Lowest level of a dodecomino with free and repulsive walls

· · A · ·
B C D E F
G H I J ·
K L · · ·

In the union of these 12 unit squares, a particle has the energy ∫|∇ψ|² + ∮αψ², so that ∂ψ/∂n + αψ = 0 on the boundary. Here α = 0.5 along the left of A and the right of F; and α = 0 (free, or Neumann) on every other wall. Bound the lowest eigenvalue λ, in the continuum. How does λ respond to a change of one wall?

Bounds are rounded outwards (lower ones down, upper ones up). Gaps come from the printed bounds.

A constant ψ gives λ ≤ (0.5×2)/12 = 1/12. Along a straight run of squares, the energy per unit probability is at least the lowest level of an interval with the same length and end coefficients.

direction | runs | length | α at the ends | level ≥
along x | A | 1 | 0, 0.5 | 0.4267
along x | BCDEF | 5 | 0, 0.5 | 0.0521
along x | GHIJ | 4 | 0, 0 | 0
along x | KL | 2 | 0, 0 | 0
along y | ADI, BGK, CHL | 3 | 0, 0 | 0
along y | EJ | 2 | 0, 0 | 0
along y | F | 1 | 0, 0 | 0

No square's two runs are cheaper than G's, so slicing gives only λ ≥ 0.

From above, try a piecewise bilinear ψ with these corner values:

 ·  ·  7  9  ·  ·
13 13 10 10  9  6
14 13 12 11  9  6
14 14 13 11 11  ·
14 14 14  ·  ·  ·

Summed over A to L, ∫|∇ψ|² = (34 + 4 + 34 + 16 + 16 + 54 + 4 + 12 + 16 + 16 + 0 + 4)/6 = 35 and ∫ψ² = (2932 + 6322 + 5200 + 4168 + 3430 + 2052 + 6808 + 6090 + 4978 + 3976 + 7056 + 6808)/36 = 4985/3. The integral of ψ² is 109 where α = 0.5. So λ ≤ 537/9970 ≤ 0.05387.

Hersch's method gives each shared edge its own number p, and adds p∫ψ² over that edge to the energy on one side and −p∫ψ² on the other, which changes nothing in total. Each square then separates into intervals with these Robin coefficients at their ends (α at walls), and λ is at least the lowest square's level. The table gives each interval's two coefficients and its ground state, with rounded constants and coordinates measured within the square, and adds up the exact levels, each rounded down.

square | x ends: ground state | y ends: ground state | level ≥
A | (0.5, 0): cos(0.653(1−x)) | (−0.338, 0): cosh(0.616(1−y)) | 0.4267 − 0.3798 = 0.0469
B | (0, 0.075): cos(0.270x) | (−0.026, 0): cosh(0.162(1−y)) | 0.0731 − 0.0263 = 0.0468
C | (−0.075, 0.199): cos(0.324x + 0.23) | (−0.057, 0): cosh(0.241(1−y)) | 0.1047 − 0.0581 = 0.0466
D | (−0.199, 0.043): cosh(0.417(1−x) + 0.10) | (−0.073, 0.338): cos(0.470y + 0.15) | −0.1735 + 0.2205 = 0.0470
E | (−0.043, 0.3): cos(0.474x + 0.090) | (−0.168, 0): cosh(0.422(1−y)) | 0.2245 − 0.1779 = 0.0466
F | (−0.3, 0.5): sin(0.216(1−x) + 0.41) | (0, 0): 1 | 0.0468
G | (0, 0.047): cos(0.215x) | (−0.025, 0.026): cos(0.0187y + 0.93) | 0.0462 + 0.0003 = 0.0465
H | (−0.047, 0.119): cos(0.255x + 0.18) | (−0.071, 0.057): cosh(0.135(1−y) + 0.45) | 0.0648 − 0.0182 = 0.0466
I | (−0.119, 0.108): cosh(0.155(1−x) + 0.86) | (0, 0.073): cos(0.267y) | −0.0240 + 0.0712 = 0.0472
J | (−0.108, 0): cosh(0.335(1−x)) | (0, 0.168): cos(0.399y) | −0.1121 + 0.1590 = 0.0469
K | (0, 0.022): cos(0.148x) | (0, 0.025): cos(0.157y) | 0.0218 + 0.0247 = 0.0465
L | (−0.022, 0): cosh(0.149(1−x)) | (0, 0.071): cos(0.263y) | −0.0222 + 0.0693 = 0.0471

Hence λ ≥ 0.0465, set by G and K. Subdividing tightens this. Each row below uses the optimal p on its grid for the lower bound, and Rayleigh–Ritz with piecewise biquadratic functions for the upper one. Graded parts grow as 1:3:5:… from both ends.

parts per side | numbers p | functions | lower | upper | gap/upper | time
1 | 15 | 67 | 0.0468 | 0.0499 | 6.2% | 9 ms
2 equal | 78 | 229 | 0.0481 | 0.0495 | 2.8% | 20 ms
4 graded | 348 | 841 | 0.04887 | 0.04926 | 0.79% | 40 ms
8 graded | 1464 | 3217 | 0.049118 | 0.049219 | 0.21% | 0.1 s
16 graded | 6000 | 12577 | 0.049186 | 0.049213 | 0.055% | 0.7 s

With a single wall changed, the same two methods give these enclosures of λ, for seven of the twelve walls.

wall | α | lower | upper
left of A | 0.5 → 0 | 0.02192 | 0.02194
right of F | 0.5 → 0 | 0.02740 | 0.02744
top of EF | 0 → ∞ | 0.1219 | 0.1238
bottom of IJ | 0 → ∞ | 0.2363 | 0.2445
right of L | 0 → ∞ | 0.1972 | 0.2028
right of A | 0 → ∞ | 0.1068 | 0.1092
left of BGK | 0 → ∞ | 0.2453 | 0.2454